Low levels of a Navarro–Frenk–White halo, bounded by tangent power laws

In the continuum in three dimensions, H = −½∇² + V(r) (ħ = 1, unit mass), with V(r) = −2 ln(1 + r)/r. A level (n,ℓ) has n radial nodes and angular momentum ℓ. Bound (0,0), (0,1), (1,0), (0,2), (1,1), (0,3), (2,0), (2,1) and (3,0), with errors relative to each level's binding energy.

Bounds are rounded outwards (lower ones down, upper ones up). Errors and gaps come from the printed numbers.

Here V′ = 2(ln(1 + r)/r − 1/(1 + r))/r is positive, and V″ = 2(2 + 3r)/(r²(1 + r)²) − 4 ln(1 + r)/r³. If V is a convex function of h(r), each tangent c + a h lies below V and bounds every level from below, by min–max. Concavity gives upper bounds. Any contact radius t is valid. The tables round the best t, and give the tangent's a and c, the level in the potential a h, and the bound that results. Errors are measured from the middle of the node count's intervals, in the last table.

For h = −1/r, rV″ + 2V′ = 2/(1 + r)² is positive, so V is convex in h. Then a = 2 ln(1 + t) − 2t/(1 + t) and c = −2/(1 + t). The Coulomb levels give E ≥ c − 0.5a²/N², with N = n + ℓ + 1. This is best where t³V′ = 2t(ln(1 + t) − t/(1 + t)) equals N².
level | N | t | a | c | level of a h | lower | error
(0,0) | 1 | 1.54 | 0.6517 | −0.7874 | −0.2124 | −1.000 | 9.9%
(0,1) | 2 | 3.1 | 1.3098 | −0.4878 | −0.2144 | −0.703 | 5.8%
(1,0) | 2 | 3.1 | 1.3098 | −0.4878 | −0.2144 | −0.703 | 20%
(0,2) | 3 | 4.8 | 1.8605 | −0.3448 | −0.1923 | −0.538 | 4.1%
(1,1) | 3 | 4.8 | 1.8605 | −0.3448 | −0.1923 | −0.538 | 13%
(0,3) | 4 | 6.8 | 2.3647 | −0.2564 | −0.1747 | −0.432 | 3.1%
(2,0) | 3 | 4.8 | 1.8605 | −0.3448 | −0.1923 | −0.538 | 25%
(2,1) | 4 | 6.8 | 2.3647 | −0.2564 | −0.1747 | −0.432 | 18%
(3,0) | 4 | 6.8 | 2.3647 | −0.2564 | −0.1747 | −0.432 | 28%

For h = r², rV″ − V′ = 2(3 + 4r)/(r(1 + r)²) − 6 ln(1 + r)/r² is negative, so V is concave in h. Then a = ln(1 + t)/t³ − 1/(t²(1 + t)) and c = 1/(1 + t) − 3 ln(1 + t)/t. The oscillator gives E ≤ c + M√(0.5a), with M = 4n + 2ℓ + 3. This is best where t³V′ = 2t(ln(1 + t) − t/(1 + t)) equals 0.25M².
level | M | t | a | c | level of a h | upper | error
(0,0) | 3 | 2.3 | 0.04084 | −1.2543 | 0.4287 | −0.825 | 9.3%
(0,1) | 5 | 3.9 | 0.013374 | −1.0184 | 0.4089 | −0.609 | 8.3%
(1,0) | 7 | 5.8 | 0.0054532 | −0.84445 | 0.36552 | −0.478 | 18%
(0,2) | 7 | 5.8 | 0.0054532 | −0.84445 | 0.36552 | −0.478 | 7.5%
(1,1) | 9 | 7.8 | 0.002715 | −0.7228 | 0.3316 | −0.391 | 18%
(0,3) | 9 | 7.8 | 0.002715 | −0.7228 | 0.3316 | −0.391 | 6.7%
(2,0) | 11 | 10.1 | 0.001453 | −0.6248 | 0.2965 | −0.328 | 24%
(2,1) | 13 | 12.6 | 0.0008416 | −0.5479 | 0.2667 | −0.281 | 23%
(3,0) | 15 | 15.2 | 0.0005259 | −0.4879 | 0.2432 | −0.244 | 28%

For h = r, V″ = 2(2 + 3r)/(r²(1 + r)²) − 4 ln(1 + r)/r³ is negative, so V is concave in h. Then a = 2(ln(1 + t)/t − 1/(1 + t))/t and c = 2/(1 + t) − 4 ln(1 + t)/t. By scaling, E ≤ c + 0.5ε(2a)^(2/3), where ε is a node-count bound for −∇² + r.
level | ε | t | a | c | level of a h | upper | error
(0,0) | 2.3382 | 2.1 | 0.2059 | −1.5099 | 0.6471 | −0.862 | 5.2%
(0,1) | 3.3613 | 3.7 | 0.11108 | −1.2475 | 0.6165 | −0.631 | 5.0%
(1,0) | 4.088 | 5.2 | 0.07292 | −1.0809 | 0.5663 | −0.514 | 12%
(0,2) | 4.2482 | 5.5 | 0.06781 | −1.0536 | 0.5607 | −0.492 | 4.8%
(1,1) | 4.8845 | 7.1 | 0.04822 | −0.9316 | 0.5136 | −0.418 | 12%
(0,3) | 5.051 | 7.6 | 0.04391 | −0.8999 | 0.4990 | −0.400 | 4.5%
(2,0) | 5.5206 | 8.9 | 0.03519 | −0.8283 | 0.4705 | −0.357 | 17%
(2,1) | 6.2077 | 11.2 | 0.025246 | −0.7294 | 0.4240 | −0.305 | 17%
(3,0) | 6.7868 | 13.4 | 0.019344 | −0.6573 | 0.3882 | −0.269 | 20%

A validated node count gives the true levels. They are shown with the gap between the best bounds above, the uncertified mean radius, and the local power 1 + rV″/V′ there:
level | E between | envelope gap | ⟨r⟩ | power
(0,0) | −0.9097 and −0.9096 | 15% | 2.17 | −0.001
(0,1) | −0.6642 and −0.6641 | 11% | 3.76 | −0.19
(1,0) | −0.5841 and −0.5840 | 32% | 5.14 | −0.28
(0,2) | −0.5169 and −0.5168 | 8.9% | 5.57 | −0.31
(1,1) | −0.4743 and −0.4742 | 25% | 7.03 | −0.37
(0,3) | −0.4190 and −0.4189 | 7.6% | 7.58 | −0.38
(2,0) | −0.4295 and −0.4294 | 42% | 8.57 | −0.41
(2,1) | −0.3664 and −0.3663 | 35% | 10.7 | −0.46
(3,0) | −0.3376 and −0.3375 | 48% | 12.4 | −0.49

Of the eight steps between these levels in order of energy, the envelopes prove (0,0) < (0,1). Convexity in −1/r itself (Baumgartner–Grosse–Martin) puts (1,0) above (0,1), (1,1) above (0,2), (2,0) above (1,1) and (3,0) above (2,1), in fact by 0.080, 0.043, 0.045 and 0.029. Concavity in r² puts (1,0) below (0,2) and (1,1) below (0,3), in fact by 0.067 and 0.055.